Ranking six arrangements of He₄H₂⁸⁺ at R = 1.25 bohr

Two electrons move in the continuum around fixed charges Z = 2, 2, 2, 2, 1 and 1. In atomic units Ĥ is the sum of h = −∇²/2 − ΣZ/r for each electron and the Coulomb energies among the electrons and among the centres. With R = 1.25, the shapes are:
(a) H(1), He(1), He(2), He(3), He(4) and H(2) lie on a line in that order, with spacing R (D∞h)
(b) He(1), H(1), He(2), He(3), H(2) and He(4) lie on a line in that order, with spacing R (D∞h)
(c) He(1), H(1), He(2), He(3), He(4) and H(2) lie on a line in that order, with spacing R (C∞v)
(d) He(1), He(2), H(1), H(2), He(3) and He(4) lie on a line in that order, with spacing R (D∞h)
(e) He(1), He(2), H(1), He(3), H(2) and He(4) lie on a line in that order, with spacing R (C∞v)
(f) He(1), He(2), H(1), He(3), He(4) and H(2) lie on a line in that order, with spacing R (C∞v)
How are their lowest singlets and triplets ordered?

Bounds are rounded outwards (lower ones down, upper ones up). Widths come from the printed bounds.

Each shape's own Coulomb energy, and certified bounds on its lowest one-electron levels, are:

shape | centres' energy | lower bounds on the levels of h
(a) | 2·2/1.25 + 3·4/1.25 + 2·2/2.5 + 2·4/2.5 + 2·2/3.75 + 4/3.75 + 2·2/5 + 1/6.25 ≈ 20.693 | 1σg −6.998, 1σu −6.347, 2σg −5.597
(b) | 4·2/1.25 + 4/1.25 + 2·2/2.5 + 2·4/2.5 + 1/3.75 + 2·4/3.75 + 2·2/5 + 4/6.25 = 18.24 | 1σg −6.443, 1σu −5.514, 2σg −4.893
(c) | 3·2/1.25 + 2·4/1.25 + 2·2/2.5 + 2·4/2.5 + 2·2/3.75 + 4/3.75 + 1/5 + 4/5 + 2/6.25 ≈ 19.453 | 1σ −6.761, 2σ −5.974, 3σ −5.186
(d) | 1/1.25 + 2·2/1.25 + 2·4/1.25 + 4·2/2.5 + 2·2/3.75 + 4/3.75 + 2·4/5 + 4/6.25 ≈ 17.973 | 1σg −5.849, 1σu −5.823, 2σg −4.823
(e) | 4·2/1.25 + 4/1.25 + 1/2.5 + 2/2.5 + 2·4/2.5 + 2·2/3.75 + 4/3.75 + 2/5 + 4/5 + 4/6.25 ≈ 17.973 | 1σ −5.995, 2σ −5.741, 3σ −4.851
(f) | 3·2/1.25 + 2·4/1.25 + 3·2/2.5 + 4/2.5 + 1/3.75 + 2·4/3.75 + 2/5 + 4/5 + 2/6.25 = 19.12 | 1σ −6.319, 2σ −6.021, 3σ −5.283

The electrons' repulsion is positive, so filling those levels gives a lower bound, called bare. Bazley's bound restores part of the repulsion, by the Cauchy–Schwarz inequality 1/r₁₂ ≥ (Q r₁₂ Q)⁻¹ on a set Q of orbital pairs. Correlated Gaussians give the upper bound. If that lies below Bazley's bound ρ on the next level of the same symmetry (or a later one, if several are treated together), their residual, weighted by the inverse kinetic energy, gives a third lower bound (Temple and Lehmann). The lowest singlet has no node and so is totally symmetric, while for other spins the lower bounds are taken over every symmetry and Gaussians are tried in the likeliest. The leading configurations' weights are uncertified. Energies below include the centres' own, unrounded. Each enclosure's width is divided by the difference between the table's highest and lowest upper bounds, and braces group overlapping enclosures.

singlet | lowest found | bare | Bazley | best enclosure | width
(a) | ¹Σg⁺ (1σg)² 90% | 6.697 | 7.565 | [7.606864, 7.606996] | 0.011%
(b) | ¹Σg⁺ (1σg)² 94% | 5.354 | 6.298 | [6.3726815, 6.3727676] | 0.0070%
(c) | ¹Σ⁺ (1σ)² 92% | 5.931 | 6.859 | [6.89916, 6.90057] | 0.11%
(d) | ¹Σg⁺ (1σg)² 53% | 6.275 | 6.548 | [6.553310, 6.553451] | 0.011%
(e) | ¹Σ⁺ (1σ)² 47% | 5.983 | 6.579 | [6.59280, 6.59661] | 0.31%
(f) | ¹Σ⁺ 1σ 2σ 70% | 6.482 | 7.105 | [7.12660, 7.13144] | 0.39%

So (b) < (d) < (e) < (c) < (f) < (a), with (b) the lowest of these by at least 0.1805424. Of 15 comparisons with the upper bounds, the bare bounds settle 4, Bazley's 15 and the best 15. Without the centres' energy the order is (a) < (c) < (f) < (b) < (d) < (e).

triplet | lowest found | bare | Bazley | best enclosure | width
(a) | ³Σu⁺ 1σg 1σu 98% | 7.348 | 7.879 | [7.8922456, 7.8923296] | 0.0063%
(b) | ³Σu⁺ 1σg 1σu 96% | 6.283 | 6.865 | [6.887660, 6.887965] | 0.023%
(c) | ³Σ⁺ 1σ 2σ 98% | 6.718 | 7.284 | [7.29195, 7.29343] | 0.11%
(d) | ³Σu⁺ 1σg 1σu over 99% | 6.301 | 6.549 | [6.5540334, 6.5540939] | 0.0045%
(e) | ³Σ⁺ 1σ 2σ 99% | 6.237 | 6.620 | [6.63121, 6.63251] | 0.097%
(f) | ³Σ⁺ 1σ 2σ 99% | 6.780 | 7.127 | [7.14955, 7.15071] | 0.087%

So (d) < (e) < (b) < (f) < (c) < (a), with (d) the lowest of these by at least 0.0771161. Of 15 comparisons with the upper bounds, the bare bounds settle 9, Bazley's 15 and the best 15. Without the centres' energy the order is (a) < (c) < (f) < (d) < (b) < (e).